Where are the electrons of Lr⁴⁸⁺?

The lawrencium ion Lr⁴⁸⁺ has 55 electrons and a fixed nucleus, with H = Σᵢ(−½∇ᵢ² − 103/rᵢ) + W (continuum, nonrelativistic, atomic units), where W sums 1/rᵢⱼ over 1485 pairs. Let n count the electrons within R of the nucleus. Bound ⟨n⟩ in an exact ground state, of energy E, for R = 0.019, 0.065, 0.17, 0.32 and 0.48 bohr.

Bounds are rounded outwards (lower ones down, upper ones up). The gap and percentages come from the printed numbers.

The Hartree–Fock determinant [Kr] 4d¹⁰ 4f⁹ ⁶H° gives E ≤ −32148. So for any number t, a lower bound L on H + tn gives, in the ground state, t⟨n⟩ ≥ L − E ≥ L + 32148. Smearing the 55 electrons to Gaussians of width s lowers their repulsion, and their difference from a screening charge (charges q shaped like exp(−r²/a²)) has a positive Coulomb energy. Dropping that square gives Onsager's inequality W ≥ Σᵢu(rᵢ) − D, with u(r) = maxₛ[Σq erf(r/√(a² + s²))/r − 1/(√(2π)s)] and D = ΣΣqq′/√(π(a² + a′²)). That leaves independent electrons, whose lowest levels we add up. At t = 0, (q, a) = (1.7, 0.014), (5.6, 0.039), (15.2, 0.096), (32.3, 0.24) gives D ≤ 7824.53 (the unrounded sum of self-energies near 82.4, 321, 960, 1734 and cross terms near 259, 301, 258, 927, 839, 2143). At a few radii, with one term for each Gaussian and the smeared electron's self-energy last, adding the terms as rounded:

r | best s | u(r) | screened charge 103 − ru
0.01 | 0.010 | 100 + 154 + 177 + 152 − 40 = 543 | 97.6
0.02 | 0.013 | 73 + 142 + 175 + 151 − 31 = 510 | 92.8
0.05 | 0.022 | 33.8 + 99.2 + 160.3 + 149.1 − 18.1 = 424.3 | 81.8
0.1 | 0.035 | 17.0 + 55.6 + 126.7 + 142.2 − 11.4 = 330.1 | 70.0
0.2 | 0.061 | 8.5 + 28.0 + 75.0 + 120.6 − 6.5 = 225.6 | 57.9
0.5 | 0.17 | 3.40 + 11.20 + 30.39 + 63.55 − 2.35 = 106.19 | 49.9

Lower bounds on the filled levels of −½∇² − 103/r + u are 1s² −4777.29, 2s² −917.27, 2p⁶ −895.14, 3s² −297.02, 3p⁶ −285.72, 3d¹⁰ −264.26, 4s² −129.19, 4p⁶ −123.69, 4d¹⁰ −113.37, 4f⁹ −99.36, so E ≥ −24739.38 − 7824.53 ≥ −32564. That gap, 416 or 1.3% of the upper bound's size, gets divided by t, so t can't be small, while a large t distorts the atom.

The term tn is a barrier of radius R for t > 0, which bounds the count from below, and a well for t < 0, which bounds it from above. The screening is refitted each time. The table has the best t tried from a round series, and, if that gives information, a smaller and a larger one.

R | t | L | count
0.019 | 1000 | −30692 | ≥ 1.4
0.019 | 2000 | −28994 | ≥ 1.5
0.019 | 5000 | −25176 | ≥ 1.3
0.019 | −1000 | −34621 | ≤ 2.5
0.019 | −2000 | −36888 | ≤ 2.4
0.019 | −5000 | −45552 | ≤ 2.7
0.065 | 200 | −30650 | ≥ 7.4
0.065 | 500 | −28106 | ≥ 8.0
0.065 | 1000 | −25022 | ≥ 7.1
0.065 | −150 | −34121 | ≤ 13.2
0.065 | −300 | −35792 | ≤ 12.2
0.065 | −700 | −40919 | ≤ 12.6
0.17 | 70 | −30680 | ≥ 20.9
0.17 | 150 | −28707 | ≥ 22.9
0.17 | 300 | −25873 | ≥ 20.9
0.17 | −70 | −34602 | ≤ 35.1
0.17 | −150 | −37217 | ≤ 33.8
0.17 | −300 | −42938 | ≤ 36.0
0.32 | 30 | −31241 | ≥ 30.2
0.32 | 70 | −29694 | ≥ 35.0
0.32 | 150 | −27128 | ≥ 33.4
0.32 | −100 | −37547 | ≤ 54.0
0.32 | −200 | −42837 | ≤ 53.5
0.32 | −500 | −59089 | ≤ 53.9
0.48 | 30 | −30954 | ≥ 39.8
0.48 | 70 | −29011 | ≥ 44.8
0.48 | 150 | −26299 | ≥ 38.9
0.48 | −1000 | −87474 | ≤ 55.4 (no information)

For the barrier of height 150 and radius 0.17, (q, a) = (1.7, 0.014), (6.1, 0.042), (11.4, 0.1), (35.9, 0.27) gives D ≤ 6825.83 and, per electron, the lower bounds 1s² −4674.58, 2s² −804.15, 2p⁶ −784.16, 3s² −232.85, 3p⁶ −214.82, 3d¹⁰ −177.47, 4s² −113.79, 4p⁶ −107.95, 4d¹⁰ −98.05, 4f⁹ −92.52, so H + tn ≥ −21880.20 − 6825.83 ≥ −28707. Hence ⟨n⟩ ≥ (−28707 + 32148)/150 ≥ 22.9. Keeping the screening of t = 0 would give only 22.3.

For the well of depth 150 and radius 0.17, (q, a) = (1.6, 0.014), (5, 0.037), (27.9, 0.11), (20.4, 0.23) gives D ≤ 9099.13 and, per electron, the lower bounds 1s² −4887.22, 2s² −1028.03, 2p⁶ −1005.26, 3s² −383.36, 3p⁶ −378.04, 3d¹⁰ −366.98, 4s² −136.37, 4f¹⁴ −134.56, 4p⁶ −130.56, 4d⁵ −122.03, so H + tn ≥ −28116.91 − 9099.13 ≥ −37217. Hence ⟨n⟩ ≤ (−37217 + 32148)/(−150) ≤ 33.8. Keeping the screening of t = 0 would give only 34.7.

Taking the best rows, and that the count lies between 0 and 55:

R | subshells with ⟨r⟩ < R | determinant's count | certified count | enclosed charge 103 − ⟨n⟩
0.019 | 1s | 2.0 | 1.5 to 2.4 | 100.6 to 101.5
0.065 | 1s 2s 2p | 9.9 | 8.0 to 12.2 | 90.8 to 95.0
0.17 | 1s 2s 2p 3s 3p 3d | 27.7 | 22.9 to 33.8 | 69.2 to 80.1
0.32 | 1s 2s 2p 3s 3p 3d 4s 4p 4d 4f | 45.6 | 35.0 to 53.5 | 49.5 to 68.0
0.48 | 1s 2s 2p 3s 3p 3d 4s 4p 4d 4f | 54.0 | 44.8 to 55.0 | 48.0 to 58.2

The intervals span 45%, 42%, 39%, 41% and 19% of the determinant's counts. On average at most 10.2 electrons lie beyond 0.48 bohr.